# Bounds from the two-particle reduced Hamiltonian: 6 electrons in 5 orbitals of methyl isocyanate

Methyl isocyanate (C₂H₃NO, SMILES CN=C=O, with its heavy atoms numbered from the left). Bond lengths in Å: N–C3 1.19; C1–H5, C1–H7 1.09. We keep 6 electrons in 5 localized RHF/cc-pVDZ orbitals, and freeze the other 24. Filled in the mean field: 1 = σ(C1–H5), 2 = σ(C1–H7), 3 = π(N–C3). Empty: 4 = σ*(C1–H7), 5 = σ*(C1–H5).

H = Σ h_pq E_pq + ½ Σ (pq|rs) (E_pq E_rs − δ_qr E_ps), where E_pq = a†_p↑ a_q↑ + a†_p↓ a_q↓. It is defined by these rounded integrals, in units of 10 millihartree, with h_pq = h_qp and (pq|rs) = (qp|rs) = (rs|pq). Any others are zero.
h11 = −271, h22 = −273, h33 = −218, h44 = −186, h55 = −184, h12 = −14, h13 = −4, h14 = −5, h15 = −24, h23 = 7, h24 = −24, h25 = −4, h34 = 2, h35 = −1, h45 = −1
(11|11) = 70, (11|22) = 41, (11|33) = 26, (11|44) = 42, (11|55) = 63, (22|22) = 70, (22|33) = 27, (22|44) = 63, (22|55) = 42, (33|33) = 60, (33|44) = 27, (33|55) = 26, (44|44) = 63, (44|55) = 42, (55|55) = 63
(12|12) = 2, (14|14) = 2, (15|15) = 15, (24|24) = 15, (25|25) = 2, (34|34) = 1, (45|45) = 2
(11|12) = 2, (11|14) = 1, (11|24) = 10, (11|25) = 3, (11|34) = −1, (11|35) = 1, (11|45) = 1, (22|12) = 2, (22|13) = 1, (22|14) = 3, (22|15) = 10, (22|23) = 1, (22|25) = 1, (22|34) = −2, (22|35) = 1, (22|45) = 1, (33|14) = −1, (33|15) = 3, (33|23) = −1, (33|24) = 3, (33|25) = −1, (33|34) = 3, (33|35) = −2, (33|45) = −1, (44|12) = 1, (44|13) = 1, (44|14) = 2, (44|15) = 10, (44|23) = 1, (44|24) = −1, (44|34) = −2, (44|35) = 1, (55|12) = 1, (55|24) = 10, (55|25) = 2, (55|34) = −1, (55|35) = 1
(12|14) = 2, (12|15) = 1, (12|24) = 1, (12|25) = 2, (12|45) = 1, (14|25) = 1, (14|45) = 2, (15|24) = 4, (15|45) = −1, (23|24) = −1, (24|45) = −1, (25|45) = 2

Proved bounds are rounded outwards, and the gaps between them come from the printed numbers. Means, estimates and other approximate numbers below are rounded one at a time, so a list of them can miss its exact total in the last digit, and one that shows as zero may just be small. The bounds and gains that are used to compare choices come from unrounded coefficients, so a proof with rounded ones can differ from them. Choices that are combined are tuned again together, so their gains do not simply add.

The aim is to bound the lowest energy E of 6 electrons from below, with a proof that diagonalizes only a two-particle matrix.

## A trial state

H is small enough to diagonalize numerically, so we use the ground state and its energy to choose a short trial state, allowing up to nine configurations and 36 determinants in all. For an upper bound, mix these configurations, where |↑↓2↑↓⟩ means a†_1↑ a†_2↓ a†_3↑ a†_3↓ a†_4↑ a†_5↓ acting on the vacuum, and so on:
φ1 = |22200⟩
φ2 = |20220⟩
φ3 = |02202⟩
φ4 = |↑↑2↓↓⟩ − 2|↑↓2↑↓⟩ + |↑↓2↓↑⟩ + |↓↑2↑↓⟩ − 2|↓↑2↓↑⟩ + |↓↓2↑↑⟩
The determinant |22200⟩ has the energy −2·271 − 2·273 − 2·218 + 70 + 70 + 60 + 4·41 + 4·26 + 4·27 − 2·2 = −952. By the Slater–Condon rules, the lower triangle of ⟨φi|H + 952|φj⟩ is
φ1: 0
φ2: 15, 169
φ3: 15, 0, 171
φ4: 24, 18, 18, 2148
Take ψ = 100 φ1 − 9 φ2 − 9 φ3 − φ4. Then ⟨ψ|H + 952|ψ⟩ = −28464 and ⟨ψ|ψ⟩ = 10174, so E ≤ −952 − 28464/10174 ≤ −954.79.

## Putting every pair in the lowest pair state

Each of N particles belongs to N − 1 pairs, so H is the sum over all pairs of M/(N − 1), where M = h(1) + h(2) + (N − 1) v(1, 2) is Coleman's reduced Hamiltonian for two particles, and v is the repulsion. If M's lowest eigenvalue is m, then M − m is a sum of projectors on pair states, each of which contributes the square of an operator that removes a pair. There are N(N − 1)/2 pairs, so E ≥ N m/2.

Write s12 for the singlet pair state of orbitals 1 and 2, t12 for their triplets, and so on. The diagonal of M is 2 h_pp + (N − 1)(pp|pp) for s_pp, and h_pp + h_qq + (N − 1)((pp|qq) ± (pq|pq)) for s_pq and t_pq. All eigenvalues below include the off-diagonal elements too, and were bounded in exact arithmetic.

With N = 6 electrons, the diagonal is
s11 −192, s12 −329, s13 −359, s14 −237, s15 −65, s22 −196, s23 −356, s24 −69, s25 −237, s33 −136, s34 −264, s35 −272, s44 −57, s45 −150, s55 −53
t12 −349, t13 −359, t14 −257, t15 −215, t23 −356, t24 −219, t25 −257, t34 −274, t35 −272, t45 −170
Its lowest singlet and triplet eigenvalues are at least −377.27 and −376.42, so E ≥ −3·377.27 = −1131.81.

The same can be done with the 4 holes. The completely filled state has the energy −420. Holes repel each other as electrons do, and their one-particle matrix is minus the Fock matrix of that state, h′_pq = −h_pq − Σ_r (2 (pq|rr) − (pr|rq)):
h′11 = −124, h′22 = −124, h′33 = −53, h′44 = −205, h′55 = −206, h′12 = 6, h′14 = −2, h′15 = −18, h′23 = −9, h′24 = −17, h′25 = −3, h′34 = 4, h′35 = −4, h′45 = −1

With N = 4 holes, the diagonal is
s11 −38, s12 −119, s13 −99, s14 −197, s15 −96, s22 −38, s23 −96, s24 −95, s25 −198, s33 74, s34 −174, s35 −181, s44 −221, s45 −279, s55 −223
t12 −131, t13 −99, t14 −209, t15 −186, t23 −96, t24 −185, t25 −210, t34 −180, t35 −181, t45 −291
Its lowest singlet and triplet eigenvalues are at least −286.9 and −292.38, so E ≥ −420 − 2·292.38 = −1004.76.

Holes do better, so go on with holes. The bound is still about 50.0 below the upper bound.

## Limits on how the pairs can be distributed

From now on let s12 and t12 also stand for the mean numbers of hole pairs in those states, and n1 for the mean number of holes in orbital 1. Counting pairs gives 3 n1 = 2 s11 + Σ_q (s1q + t1q), over q ≠ 1. The bound lets all 6 pairs sit in one state, which fermions can't do. None of these quantities can be negative:
- 3 − Σ s, summed over all singlet states, which is half the excess of the total spin squared over its least value.
- 1 − n_p + s_pp, 2 − n_p − n_q + 2 s_pq and 6 − 3 n_p − 3 n_q + 2 t_pq, from squaring the operators that add a pair of holes (the D condition).
- n_p − 2 s_pp, n_p + s_pq − t_pq and 3 n_p − 3 s_pq − t_pq, from squaring the operators that flip a spin in p, or move a particle from p to q without or with a spin matrix (the G condition).
Subtracting any positive multiples of them from H only lowers it, and changes only the diagonal of M and a constant. Subtracting x s_pq or x t_pq lowers that element by 3x, and subtracting x n_p lowers each element by x for each of its particles in p.

Optimizing all 71 quantities together shows that they could raise the bound to about −969.62 (computed, not proved), and we look for a short proof that comes close to that. We add a few quantities at a time, and stop when the rest would close little of the gap to the upper bound.

## Round 1

The bound so far would be reached by about these numbers of pairs, after sharing out any under 0.1 among the rest:
t45 = 6
They imply n ≈ (0.00, 0.00, 0.00, 2.00, 2.00), against (0.02, 0.02, 0.00, 1.98, 1.98) in ψ. By itself a quantity can help only if it is negative for these numbers, and it can be used most heavily if it is nearly zero in ψ. Each table has a selection of the quantities not yet subtracted. Of those that are clearly negative, it has up to seven that are most negative compared with their effect on M, and any with Σ s. Of those that are clearly positive, it has the one that is smallest in ψ. The last column is what each quantity would add alone, with the best multiples (computed, not proved).

| quantity | for these numbers | in ψ | gain |
| --- | --- | --- | --- |
| 3 − Σ s | 3.00 | 0.00 | 0.0 |
| 1 − n4 + s44 | −1.00 | 0.01 | 27.7 |
| 1 − n5 + s55 | −1.00 | 0.01 | 27.4 |
| 2 − n4 − n5 + 2 s45 | −2.00 | 0.00 | 1.9 |
| n4 + s45 − t45 | −4.00 | 0.02 | 3.8 |
| n5 + s45 − t45 | −4.00 | 0.02 | 3.8 |

Optimizing these together, and leaving out those that add little, leads us to subtract
16.1(1 − n4 + s44) + 16.3(1 − n5 + s55) + 0.7(n5 + s45 − t45)

This leaves the constant 32.4 to pay, and the diagonal of M becomes
s11 −38, s12 −119, s13 −99, s14 −180.9, s15 −80.4, s22 −38, s23 −96, s24 −78.9, s25 −182.4, s33 74, s34 −157.9, s35 −165.4, s44 −237.1, s45 −249.4, s55 −240.7
t12 −131, t13 −99, t14 −192.9, t15 −170.4, t23 −96, t24 −168.9, t25 −194.4, t34 −163.9, t35 −165.4, t45 −257.2
Its lowest singlet and triplet eigenvalues are at least −258.94 and −258.9, so E ≥ −420 − 2·258.94 − 32.4 = −970.28.

## Where the slack is

As we saw, all the quantities together give about −969.62. They only change the diagonal of M. The full D, Q and G conditions, whose squares also mix different orbitals, would give about −955.02 with the same limit on the spin (both computed, not proved).

The lower bound is at most 15.49 below the upper bound. Evaluating each nonnegative part in ψ shows where that slack lies.

| part | slack |
| --- | --- |
| 16.1(1 − n4 + s44) | 0.13 |
| 16.3(1 − n5 + s55) | 0.13 |
| 0.7(n5 + s45 − t45) | 0.01 |
| the pairs above the lowest eigenvalue of M | 15.21 |
| rounding of the total and of the rows above | 0.01 |

## Result

So −970.28 ≤ E ≤ −954.79 is proved for this Hamiltonian. The window is 15.49 wide (about 155 millihartree). Diagonalizing in floating point gives E ≈ −954.93, which isn't part of the proof.

# The same method for 6 electrons in 5 orbitals of methyl isocyanate with its C1–H7 bond stretched to 1.70 Å

Methyl isocyanate (C₂H₃NO, SMILES CN=C=O, with its heavy atoms numbered from the left), with its C1–H7 bond stretched from 1.09 to 1.70 Å. Bond lengths in Å: N–C3 1.19; C1–H5 1.09. We keep 6 electrons in 5 localized RHF/cc-pVDZ orbitals, and freeze the other 24. Filled in the mean field: 1 = σ(C1–H5), 2 = σ(C1–H7), 3 = π(N–C3). Empty: 4 = σ*(C1–H7), 5 = σ*(C1–H5).

H = Σ h_pq E_pq + ½ Σ (pq|rs) (E_pq E_rs − δ_qr E_ps), where E_pq = a†_p↑ a_q↑ + a†_p↓ a_q↓. It is defined by these rounded integrals, in units of 10 millihartree, with h_pq = h_qp and (pq|rs) = (qp|rs) = (rs|pq). Any others are zero.
h11 = −264, h22 = −217, h33 = −214, h44 = −191, h55 = −174, h12 = −8, h13 = −2, h14 = −3, h15 = −20, h23 = 11, h24 = −30, h25 = −3, h34 = 2, h35 = −1, h45 = −3
(11|11) = 71, (11|22) = 35, (11|33) = 26, (11|44) = 39, (11|55) = 64, (22|22) = 52, (22|33) = 25, (22|44) = 51, (22|55) = 35, (33|33) = 59, (33|44) = 26, (33|55) = 26, (44|44) = 54, (44|55) = 38, (55|55) = 63
(12|12) = 2, (14|14) = 2, (15|15) = 15, (24|24) = 16, (25|25) = 1, (34|34) = 1, (45|45) = 2
(11|15) = 1, (11|23) = −2, (11|24) = 12, (11|25) = 3, (11|34) = −2, (11|35) = 1, (11|45) = 1, (22|12) = 3, (22|14) = 3, (22|15) = 7, (22|24) = −1, (22|34) = −3, (22|45) = 1, (33|15) = 3, (33|24) = 5, (33|25) = −1, (33|34) = 5, (33|35) = −1, (33|45) = −1, (44|12) = 2, (44|14) = 2, (44|15) = 9, (44|23) = −1, (44|24) = 1, (44|34) = −3, (55|15) = −1, (55|23) = −2, (55|24) = 12, (55|25) = 2, (55|34) = −2, (55|35) = 1
(12|14) = 2, (12|15) = 1, (12|24) = 1, (12|25) = 1, (12|45) = 1, (14|15) = 1, (14|25) = 1, (14|45) = 2, (15|23) = −1, (15|24) = 4, (15|25) = −1, (15|34) = −1, (15|45) = −1, (23|24) = −2, (24|25) = 1, (24|45) = −1, (25|45) = 2

The aim is to bound the lowest energy E of 6 electrons from below, with a proof that diagonalizes only a two-particle matrix.

## A trial state

H is small enough to diagonalize numerically, so we use the ground state and its energy to choose a short trial state, allowing up to nine configurations and 36 determinants in all. For an upper bound, mix these configurations, where |↑22↓0⟩ means a†_1↑ a†_2↑ a†_2↓ a†_3↑ a†_3↓ a†_4↓ acting on the vacuum, and so on:
φ1 = |22200⟩
φ2 = |20220⟩
φ3 = |02202⟩
φ4 = |↑↑2↓↓⟩ − 2|↑↓2↑↓⟩ + |↑↓2↓↑⟩ + |↓↑2↑↓⟩ − 2|↓↑2↓↑⟩ + |↓↓2↑↑⟩
φ5 = |↑22↓0⟩ − |↓22↑0⟩
φ6 = |00222⟩
φ7 = |22↑↓0⟩ − |22↓↑0⟩
The determinant |22200⟩ has the energy −2·264 − 2·217 − 2·214 + 71 + 52 + 59 + 4·35 + 4·26 + 4·25 − 2·2 = −868. By the Slater–Condon rules, the lower triangle of ⟨φi|H + 868|φj⟩ is
φ1: 0
φ2: 16, 72
φ3: 15, 0, 174
φ4: 24, 18, 18, 1614
φ5: 4, −2, −2, −12, 120
φ6: 0, 15, 16, 24, 0, 240
φ7: −2, 4, 0, 6, 4, 0, 102
Take ψ = 100 φ1 − 21 φ2 − 8 φ3 − φ4 − 4 φ5 + 2 φ6 + 3 φ7. Then ⟨ψ|H + 868|ψ⟩ = −54120 and ⟨ψ|ψ⟩ = 10571, so E ≤ −868 − 54120/10571 ≤ −873.11.

## Putting every pair in the lowest pair state

All eigenvalues below include the off-diagonal elements too, and were bounded in exact arithmetic.

With N = 6 electrons, the diagonal is
s11 −173, s12 −296, s13 −348, s14 −250, s15 −43, s22 −174, s23 −306, s24 −73, s25 −211, s33 −133, s34 −270, s35 −258, s44 −112, s45 −165, s55 −33
t12 −316, t13 −348, t14 −270, t15 −193, t23 −306, t24 −233, t25 −221, t34 −280, t35 −258, t45 −185
Its lowest singlet and triplet eigenvalues are at least −351.51 and −351.59, so E ≥ −3·351.59 = −1054.77.

The same can be done with the 4 holes. The completely filled state has the energy −439. Holes repel each other as electrons do, and their one-particle matrix is minus the Fock matrix of that state, h′_pq = −h_pq − Σ_r (2 (pq|rr) − (pr|rq)):
h′11 = −116, h′22 = −108, h′33 = −50, h′44 = −150, h′55 = −197, h′13 = 2, h′14 = −5, h′15 = −15, h′23 = −1, h′24 = −24, h′25 = −3, h′34 = 8, h′35 = −1, h′45 = 3

With N = 4 holes, the diagonal is
s11 −19, s12 −113, s13 −88, s14 −143, s15 −76, s22 −60, s23 −83, s24 −57, s25 −197, s33 77, s34 −119, s35 −169, s44 −138, s45 −227, s55 −205
t12 −125, t13 −88, t14 −155, t15 −166, t23 −83, t24 −153, t25 −203, t34 −125, t35 −169, t45 −239
Its lowest singlet and triplet eigenvalues are at least −238.78 and −241.05, so E ≥ −439 − 2·241.05 = −921.1.

Holes do better, so go on with holes. The bound is still about 48.0 below the upper bound.

## Limits on how the pairs can be distributed

From now on let s12 and t12 also stand for the mean numbers of hole pairs in those states, and n1 for the mean number of holes in orbital 1. Counting pairs gives 3 n1 = 2 s11 + Σ_q (s1q + t1q), over q ≠ 1. None of these quantities can be negative:
- 3 − Σ s, summed over all singlet states, which is half the excess of the total spin squared over its least value.
- 1 − n_p + s_pp, 2 − n_p − n_q + 2 s_pq and 6 − 3 n_p − 3 n_q + 2 t_pq, from squaring the operators that add a pair of holes (the D condition).
- n_p − 2 s_pp, n_p + s_pq − t_pq and 3 n_p − 3 s_pq − t_pq, from squaring the operators that flip a spin in p, or move a particle from p to q without or with a spin matrix (the G condition).
Subtracting x s_pq or x t_pq lowers that element by 3x, and subtracting x n_p lowers each element by x for each of its particles in p.

Optimizing all 71 quantities together shows that they could raise the bound to about −890.42 (computed, not proved), and we look for a short proof that comes close to that.

## Round 1

The bound so far would be reached by about these numbers of pairs, after sharing out any under 0.1 among the rest:
t25 = 0.13, t45 = 5.87
They imply n ≈ (0.00, 0.04, 0.00, 1.96, 2.00), against (0.02, 0.09, 0.00, 1.91, 1.99) in ψ. The last column is what each quantity would add alone, with the best multiples (computed, not proved).

| quantity | for these numbers | in ψ | gain |
| --- | --- | --- | --- |
| 3 − Σ s | 3.00 | 0.00 | 0.0 |
| 1 − n4 + s44 | −0.96 | 0.04 | 16.3 |
| 1 − n5 + s55 | −1.00 | 0.01 | 10.4 |
| 2 − n2 − n5 + 2 s25 | −0.04 | 0.01 | 0.1 |
| n2 + s25 − t25 | −0.09 | 0.00 | 0.2 |
| 2 − n4 − n5 + 2 s45 | −1.96 | 0.00 | 0.8 |
| n4 + s45 − t45 | −3.91 | 0.01 | 1.6 |
| n5 + s45 − t45 | −3.87 | 0.09 | 1.6 |

Optimizing these together, and leaving out those that add little, leads us to subtract
2.3(3 − Σ s) + 27.6(1 − n4 + s44) + (n4 + s45 − t45)

This leaves the constant 34.5 to pay, and the diagonal of M becomes
s11 −12.1, s12 −106.1, s13 −81.1, s14 −109.5, s15 −69.1, s22 −53.1, s23 −76.1, s24 −23.5, s25 −190.1, s33 83.9, s34 −85.5, s35 −162.1, s44 −160.7, s45 −196.5, s55 −198.1
t12 −125, t13 −88, t14 −128.4, t15 −166, t23 −83, t24 −126.4, t25 −203, t34 −98.4, t35 −169, t45 −209.4
Its lowest singlet and triplet eigenvalues are at least −214.37 and −214.37, so E ≥ −439 − 2·214.37 − 34.5 = −902.24.

## Round 2

The bound so far would be reached by about these numbers of pairs, after sharing out any under 0.1 among the rest:
s25 = 0.91, s45 = 1.05, s55 = 0.96, t25 = 0.88, t45 = 2.2
They imply n ≈ (0.00, 0.60, 0.00, 1.08, 2.32).

| quantity | for these numbers | in ψ | gain |
| --- | --- | --- | --- |
| 1 − n5 + s55 | −0.36 | 0.01 | 0.6 |
| 2 − n1 − n5 + 2 s15 | −0.32 | 0.00 | 0.9 |
| 6 − 3 n1 − 3 n5 + 2 t15 | −0.96 | 0.00 | 1.4 |
| 6 − 3 n2 − 3 n5 + 2 t25 | −0.99 | 0.04 | 1.1 |
| n2 + s25 − t25 | 0.63 | 0.00 | 0.0 |
| 3 n2 − 3 s25 − t25 | −1.82 | 0.00 | 1.6 |
| 6 − 3 n3 − 3 n5 + 2 t35 | −0.96 | 0.04 | 1.3 |
| 3 n4 − 3 s45 − t45 | −2.10 | 0.04 | 9.4 |

Optimizing these together with the ones subtracted earlier, and leaving out those that add little, leads us to subtract, in all,
4(3 − Σ s) + 34.5(1 − n5 + s55) + 14.5(6 − 3 n1 − 3 n5 + 2 t15) + 2.3(n4 + s45 − t45)

This leaves the constant 133.5 to pay, and the diagonal of M becomes
s11 80, s12 −57.5, s13 −32.5, s14 −89.8, s15 57.5, s22 −48, s23 −71, s24 −47.3, s25 −107, s33 89, s34 −109.3, s35 −79, s44 −130.6, s45 −146.2, s55 −140.5
t12 −81.5, t13 −44.5, t14 −113.8, t15 −131.5, t23 −83, t24 −155.3, t25 −125, t34 −127.3, t35 −91, t45 −156.4
Its lowest singlet and triplet eigenvalues are at least −159.16 and −159.16, so E ≥ −439 − 2·159.16 − 133.5 = −890.82.

## Where the slack is

As we saw, all the quantities together give about −890.42. They only change the diagonal of M. The full D, Q and G conditions, whose squares also mix different orbitals, would give about −873.41 with the same limit on the spin (both computed, not proved).

The lower bound is at most 17.71 below the upper bound.

| part | slack |
| --- | --- |
| 4(3 − Σ s) | 0.00 |
| 34.5(1 − n5 + s55) | 0.22 |
| 14.5(6 − 3 n1 − 3 n5 + 2 t15) | 0.01 |
| 2.3(n4 + s45 − t45) | 0.03 |
| the pairs above the lowest eigenvalue of M | 17.44 |
| rounding of the total and of the rows above | 0.01 |

## Result

So −890.82 ≤ E ≤ −873.11 is proved for this Hamiltonian. The window is 17.71 wide (about 177 millihartree). Diagonalizing in floating point gives E ≈ −873.27, which isn't part of the proof.

# The same method for 6 electrons in 5 orbitals of methyl isocyanate with its C1–H7 bond stretched to 2.35 Å

Methyl isocyanate (C₂H₃NO, SMILES CN=C=O, with its heavy atoms numbered from the left), with its C1–H7 bond stretched from 1.09 to 2.35 Å. Bond lengths in Å: N–C3 1.19; C1–H5 1.09. We keep 6 electrons in 5 localized RHF/cc-pVDZ orbitals, and freeze the other 24. Filled in the mean field: 1 = σ(C1–H5), 2 = σ(C1–H7), 3 = π(N–C3). Empty: 4 = σ*(C1–H7), 5 = σ*(C1–H5).

H = Σ h_pq E_pq + ½ Σ (pq|rs) (E_pq E_rs − δ_qr E_ps), where E_pq = a†_p↑ a_q↑ + a†_p↓ a_q↓. It is defined by these rounded integrals, in units of 10 millihartree, with h_pq = h_qp and (pq|rs) = (qp|rs) = (rs|pq). Any others are zero.
h11 = −259, h22 = −182, h33 = −211, h44 = −184, h55 = −167, h12 = −2, h13 = −1, h14 = −2, h15 = −18, h23 = 12, h24 = −33, h25 = −3, h34 = 1, h35 = −1, h45 = −3
(11|11) = 71, (11|22) = 31, (11|33) = 26, (11|44) = 37, (11|55) = 64, (22|22) = 42, (22|33) = 22, (22|44) = 42, (22|55) = 30, (33|33) = 58, (33|44) = 27, (33|55) = 26, (44|44) = 47, (44|55) = 36, (55|55) = 63
(12|12) = 2, (14|14) = 2, (15|15) = 15, (23|23) = 1, (24|24) = 16, (25|25) = 1, (34|34) = 3, (45|45) = 2
(11|12) = −1, (11|14) = −1, (11|15) = 2, (11|23) = −3, (11|24) = 13, (11|25) = 3, (11|34) = −3, (22|12) = 2, (22|14) = 2, (22|15) = 5, (22|23) = −1, (22|24) = −2, (22|34) = −3, (22|45) = 1, (33|15) = 3, (33|24) = 6, (33|34) = 8, (33|35) = −1, (33|45) = −1, (44|12) = 2, (44|14) = 2, (44|15) = 8, (44|23) = −1, (44|24) = 2, (44|34) = −4, (55|12) = −1, (55|14) = −1, (55|15) = −1, (55|23) = −3, (55|24) = 13, (55|25) = 3, (55|34) = −2
(12|14) = 2, (12|15) = 2, (12|25) = 1, (12|45) = 1, (14|15) = 1, (14|25) = 1, (14|45) = 2, (15|23) = −1, (15|24) = 4, (15|25) = −1, (15|34) = −1, (15|45) = −1, (23|24) = −3, (23|34) = 1, (24|25) = 1, (24|45) = −1, (25|45) = 1

The aim is to bound the lowest energy E of 6 electrons from below, with a proof that diagonalizes only a two-particle matrix.

## A trial state

H is small enough to diagonalize numerically, so we use the ground state and its energy to choose a short trial state, allowing up to nine configurations and 36 determinants in all. For an upper bound, mix these configurations, where |202↑↓⟩ means a†_1↑ a†_1↓ a†_3↑ a†_3↓ a†_4↑ a†_5↓ acting on the vacuum, and so on:
φ1 = |22200⟩
φ2 = |20220⟩
φ3 = |02202⟩
φ4 = |00222⟩
φ5 = |202↑↓⟩ − |202↓↑⟩
φ6 = |↑↓2↑↓⟩ − |↑↓2↓↑⟩ − |↓↑2↑↓⟩ + |↓↑2↓↑⟩
φ7 = |2↑2↓0⟩ − |2↓2↑0⟩
φ8 = |22↑0↓⟩ − |22↓0↑⟩
φ9 = |22↑↓0⟩ − |22↓↑0⟩
The determinant |22200⟩ has the energy −2·259 − 2·182 − 2·211 + 71 + 42 + 58 + 4·31 + 4·26 + 4·22 − 2·2 − 2·1 = −823. By the Slater–Condon rules, the lower triangle of ⟨φi|H + 823|φj⟩ is
φ1: 0
φ2: 16, 41
φ3: 15, 0, 174
φ4: 0, 15, 16, 213
φ5: 2, −12, 0, −2, 182
φ6: −10, −4, −4, −10, −6, 368
φ7: 0, 8, 0, 0, 0, −6, 68
φ8: −4, 0, 0, 0, 6, 0, 0, 178
φ9: 0, 6, 0, 0, 0, −2, −8, −8, 88
Take ψ = 50 φ1 − 18 φ2 − 4 φ3 + 2 φ4 − 2 φ5 + φ6 + 2 φ7 + φ8 + φ9. Then ⟨ψ|H + 823|ψ⟩ = −20962 and ⟨ψ|ψ⟩ = 2868, so E ≤ −823 − 20962/2868 ≤ −830.30.

## Putting every pair in the lowest pair state

All eigenvalues below include the off-diagonal elements too, and were bounded in exact arithmetic.

With N = 6 electrons, the diagonal is
s11 −163, s12 −276, s13 −340, s14 −248, s15 −31, s22 −154, s23 −278, s24 −76, s25 −194, s33 −132, s34 −245, s35 −248, s44 −133, s45 −161, s55 −19
t12 −296, t13 −340, t14 −268, t15 −181, t23 −288, t24 −236, t25 −204, t34 −275, t35 −248, t45 −181
Its lowest singlet and triplet eigenvalues are at least −342.65 and −343.13, so E ≥ −3·343.13 = −1029.39.

The same can be done with the 4 holes. The completely filled state has the energy −445. Holes repel each other as electrons do, and their one-particle matrix is minus the Fock matrix of that state, h′_pq = −h_pq − Σ_r (2 (pq|rr) − (pr|rq)):
h′11 = −109, h′22 = −90, h′33 = −45, h′44 = −124, h′55 = −190, h′12 = −2, h′13 = 1, h′14 = −2, h′15 = −12, h′23 = 3, h′24 = −27, h′25 = −5, h′34 = 8, h′35 = 2, h′45 = 5

With N = 4 holes, the diagonal is
s11 −5, s12 −100, s13 −76, s14 −116, s15 −62, s22 −54, s23 −66, s24 −40, s25 −187, s33 84, s34 −79, s35 −157, s44 −107, s45 −200, s55 −191
t12 −112, t13 −76, t14 −128, t15 −152, t23 −72, t24 −136, t25 −193, t34 −97, t35 −157, t45 −212
Its lowest singlet and triplet eigenvalues are at least −213.97 and −216.69, so E ≥ −445 − 2·216.69 = −878.38.

Holes do better, so go on with holes. The bound is still about 48.1 below the upper bound.

## Limits on how the pairs can be distributed

From now on let s12 and t12 also stand for the mean numbers of hole pairs in those states, and n1 for the mean number of holes in orbital 1. Counting pairs gives 3 n1 = 2 s11 + Σ_q (s1q + t1q), over q ≠ 1. None of these quantities can be negative:
- 3 − Σ s, summed over all singlet states, which is half the excess of the total spin squared over its least value.
- 1 − n_p + s_pp, 2 − n_p − n_q + 2 s_pq and 6 − 3 n_p − 3 n_q + 2 t_pq, from squaring the operators that add a pair of holes (the D condition).
- n_p − 2 s_pp, n_p + s_pq − t_pq and 3 n_p − 3 s_pq − t_pq, from squaring the operators that flip a spin in p, or move a particle from p to q without or with a spin matrix (the G condition).
Subtracting x s_pq or x t_pq lowers that element by 3x, and subtracting x n_p lowers each element by x for each of its particles in p.

Optimizing all 71 quantities together shows that they could raise the bound to about −850.38 (computed, not proved), and we look for a short proof that comes close to that.

## Round 1

The bound so far would be reached by about these numbers of pairs, after sharing out any under 0.1 among the rest:
t25 = 0.79, t45 = 5.21
They imply n ≈ (0.00, 0.26, 0.00, 1.74, 2.00), against (0.02, 0.24, 0.00, 1.76, 1.98) in ψ. The last column is what each quantity would add alone, with the best multiples (computed, not proved).

| quantity | for these numbers | in ψ | gain |
| --- | --- | --- | --- |
| 3 − Σ s | 3.00 | 0.00 | 0.0 |
| 1 − n4 + s44 | −0.74 | 0.11 | 6.9 |
| 1 − n5 + s55 | −1.00 | 0.01 | 4.6 |
| 2 − n2 − n5 + 2 s25 | −0.26 | 0.01 | 0.5 |
| n2 + s25 − t25 | −0.53 | 0.01 | 1.0 |
| 2 − n4 − n5 + 2 s45 | −1.74 | 0.01 | 1.0 |
| n4 + s45 − t45 | −3.47 | 0.02 | 2.0 |
| n5 + s45 − t45 | −3.21 | 0.24 | 1.8 |

Optimizing these together, and leaving out those that add little, leads us to subtract
13(1 − n4 + s44)

This leaves the constant 13 to pay, and the diagonal of M becomes
s11 −5, s12 −100, s13 −76, s14 −103, s15 −62, s22 −54, s23 −66, s24 −27, s25 −187, s33 84, s34 −66, s35 −157, s44 −120, s45 −187, s55 −191
t12 −112, t13 −76, t14 −115, t15 −152, t23 −72, t24 −123, t25 −193, t34 −84, t35 −157, t45 −199
Its lowest singlet and triplet eigenvalues are at least −206.72 and −206.72, so E ≥ −445 − 2·206.72 − 13 = −871.44.

## Round 2

The bound so far would be reached by about these numbers of pairs, after sharing out any under 0.1 among the rest:
s25 = 0.13, s45 = 0.62, s55 = 1.49, t25 = 1.31, t45 = 2.45
They imply n ≈ (0.00, 0.48, 0.00, 1.02, 2.50).

| quantity | for these numbers | in ψ | gain |
| --- | --- | --- | --- |
| 3 − Σ s | 0.76 | 0.00 | 0.0 |
| 2 − n1 − n5 + 2 s15 | −0.50 | 0.00 | 0.7 |
| 6 − 3 n1 − 3 n5 + 2 t15 | −1.49 | 0.01 | 0.7 |
| 2 − n2 − n5 + 2 s25 | −0.72 | 0.01 | 0.1 |
| n2 + s25 − t25 | −0.70 | 0.01 | 0.1 |
| 6 − 3 n3 − 3 n5 + 2 t35 | −1.49 | 0.05 | 0.6 |
| n4 + s45 − t45 | −0.81 | 0.02 | 0.0 |
| 3 n4 − 3 s45 − t45 | −1.24 | 0.04 | 0.4 |

Optimizing these together with the ones subtracted earlier, and leaving out those that add little, leads us to subtract, in all,
1.1(6 − 3 n1 − 3 n5 + 2 t15) + 8(n4 + s45 − t45) + 7.8(3 n4 − 3 s45 − t45)

This leaves the constant 6.6 to pay, and the diagonal of M becomes
s11 1.6, s12 −96.7, s13 −72.7, s14 −144.1, s15 −55.4, s22 −54, s23 −66, s24 −71.4, s25 −183.7, s33 84, s34 −110.4, s35 −153.7, s44 −169.8, s45 −181.9, s55 −184.4
t12 −108.7, t13 −72.7, t14 −156.1, t15 −152, t23 −72, t24 −167.4, t25 −189.7, t34 −128.4, t35 −153.7, t45 −192.7
Its lowest singlet and triplet eigenvalues are at least −201.78 and −201.76, so E ≥ −445 − 2·201.78 − 6.6 = −855.16.

## Round 3

This round allows every quantity subtracted earlier, including any since left out. With those, the best bound would be reached by about these numbers of pairs, after sharing out any under 0.1 among the rest:
s25 = 1.08, s44 = 0.56, s45 = 0.58, s55 = 0.57, t25 = 1.46, t45 = 1.75
They imply n ≈ (0.00, 0.85, 0.00, 1.15, 2.00).

| quantity | for these numbers | in ψ | gain |
| --- | --- | --- | --- |
| 3 − Σ s | 0.21 | 0.00 | 0.0 |
| 1 − n5 + s55 | −0.43 | 0.01 | 4.7 |
| 3 n2 − 3 s25 − t25 | −2.16 | 0.02 | 1.3 |

Optimizing these together with the ones subtracted earlier, and leaving out those that add little, leads us to subtract, in all,
28.7(1 − n5 + s55) + 16.2(6 − 3 n1 − 3 n5 + 2 t15)

This leaves the constant 125.9 to pay, and the diagonal of M becomes
s11 92.2, s12 −51.4, s13 −27.4, s14 −67.4, s15 63.9, s22 −54, s23 −66, s24 −40, s25 −109.7, s33 84, s34 −79, s35 −79.7, s44 −107, s45 −122.7, s55 −122.5
t12 −63.4, t13 −27.4, t14 −79.4, t15 −123.3, t23 −72, t24 −136, t25 −115.7, t34 −97, t35 −79.7, t45 −134.7
Its lowest singlet and triplet eigenvalues are at least −139.79 and −139.83, so E ≥ −445 − 2·139.83 − 125.9 = −850.56.

## Where the slack is

As we saw, all the quantities together give about −850.38. They only change the diagonal of M. The full D, Q and G conditions, whose squares also mix different orbitals, would give about −830.81 with the same limit on the spin (both computed, not proved).

The lower bound is at most 20.26 below the upper bound.

| part | slack |
| --- | --- |
| 28.7(1 − n5 + s55) | 0.20 |
| 16.2(6 − 3 n1 − 3 n5 + 2 t15) | 0.20 |
| the pairs above the lowest eigenvalue of M | 19.85 |
| rounding of the total and of the rows above | 0.01 |

## Result

So −850.56 ≤ E ≤ −830.30 is proved for this Hamiltonian. The window is 20.26 wide (about 203 millihartree). Diagonalizing in floating point gives E ≈ −830.63, which isn't part of the proof.